Two coupled potential curves

(a) A particle on the line with two internal states has H = −d²/dx² + [[V₁, C], [C, V₂]] (ħ²/2m = 1), with V₁ = x² + 4x, V₂ = 4x² − 2x + 1 and C = 5. Enclose its lowest energy E₀.
(b) As in (a), with V₂ = 4x² − 4x + 1.

Bounds are rounded outwards (lower ones down, upper ones up). Gaps and percentages come from the rounded numbers as printed.

(a) Each channel obeys −d²/dx² ≥ W′ − W² with a W of its own. So with Uᵢ = Vᵢ + Wᵢ′ − Wᵢ², H ≥ E if U₁ > E and (U₁ − E)(U₂ − E) ≥ C² everywhere.

The uncoupled oscillators' W₁ = x + 2 and W₂ = 2x − 1/2 give the constants −3 and 11/4, so E₀ ≥ −1/8 − √((23/8)² + 25) = −1/8 − √2129/8 > −5.893.

Take W₁ = W₂ = 5x/8 + 3/4, and E = −37/8. Then
  U₁ − E = 39x²/64 + 49x/16 + 75/16 = (39/64)(x + 98/39)² + 131/156
  U₂ − E = 231x²/64 − 47x/16 + 91/16
  (U₁ − E)(U₂ − E) − C² = 9009x⁴/4096 + 4743x³/512 + 5831x²/512 + 467x/128 + 425/256 = (x + 2)²[(9009/4096)(x + 106/1001)² + 99035/256256] + (81/256)(x + 2/9)²
so E₀ ≥ −37/8 = −4.625.

Take W₁ = 3x/4 + 9/8 and W₂ = 9x/8 + 1/2, and E = −9/2. Then
  U₁ − E = 7x²/16 + 37x/16 + 255/64 = (7/16)(x + 37/14)² + 13/14
  U₂ − E = 175x²/64 − 25x/8 + 51/8
  (U₁ − E)(U₂ − E) − C² = 1225x⁴/1024 + 5075x³/1024 + 26449x²/4096 + 1173x/512 + 205/512 = (1225/1024)(x² + 29x/14 + 2/5)² + (47/128)(x + 79/188)² + 13875/96256
so E₀ ≥ −9/2 = −4.5.

Upper bound. Put exp(−a(x − bᵢ)²/2) in channel i, with overlap exp(−a(b₁ − b₂)²/4). For a = 4/5, b₁ = −7/5 and b₂ = −3/5, the channels' energies are 2/5 + 5/8 − 91/25 = −523/200 and 2/5 + 5/2 + 91/25 = 327/50, and their coupling is 5e^(−16/125). So E₀ ≤ 157/80 − √((1831/400)² + 25e^(−32/125)) < −4.386.

So −4.500 ≤ E₀ ≤ −4.386, a gap of 16% of the height above the lower adiabatic curve's minimum (0.729). Numerically (uncertified) E₀ ≈ −4.4020. On the same scale the lower bounds −5.893, −4.625 and −4.500 miss it by 205%, 31% and 13%, and the upper by 2.2%.

(b) The uncoupled oscillators' W₁ = x + 2 and W₂ = 2x − 1 give the constants −3 and 2, so E₀ ≥ −1/2 − √((5/2)² + 25) = −1/2 − 5√5/2 > −6.091.

Take W₁ = W₂ = x/2 + 2/3, and E = −55/12. Then
  U₁ − E = 3x²/4 + 10x/3 + 167/36 = (3/4)(x + 20/9)² + 101/108
  U₂ − E = 15x²/4 − 14x/3 + 203/36
  (U₁ − E)(U₂ − E) − C² = 45x⁴/16 + 9x³ + 437x²/72 − 77x/27 + 1501/1296 = (45/16)(x² + 8x/5 − 1/3)² + (67/90)(x + 20/201)² + 337/402
so E₀ ≥ −55/12 > −4.584.

Take W₁ = 2x/3 + 1 and W₂ = x + 1/4, and E = −22/5. Then
  U₁ − E = 5x²/9 + 8x/3 + 61/15 = (5/9)(x + 12/5)² + 13/15
  U₂ − E = 3x² − 9x/2 + 507/80
  (U₁ − E)(U₂ − E) − C² = 5x⁴/3 + 11x³/2 + 893x²/240 − 7x/5 + 309/400 = (5/3)(x² + 33x/20 − 1/4)² + (1/60)(x − 3/4)² + 3163/4800
so E₀ ≥ −22/5 = −4.4.

For a = 3/4, b₁ = −3/2 and b₂ = −1/2, the channels' energies are 3/8 + 2/3 − 15/4 = −65/24 and 3/8 + 8/3 + 4 = 169/24, and their coupling is 5e^(−3/16). So E₀ ≤ 13/6 − √((39/8)² + 25e^(−3/8)) < −4.232.

So −4.400 ≤ E₀ ≤ −4.232, a gap of 24% of the height above the lower adiabatic curve's minimum (0.699). Numerically (uncertified) E₀ ≈ −4.2484. On the same scale the lower bounds −6.091, −4.584 and −4.400 miss it by 264%, 48% and 22%, and the upper by 2.3%.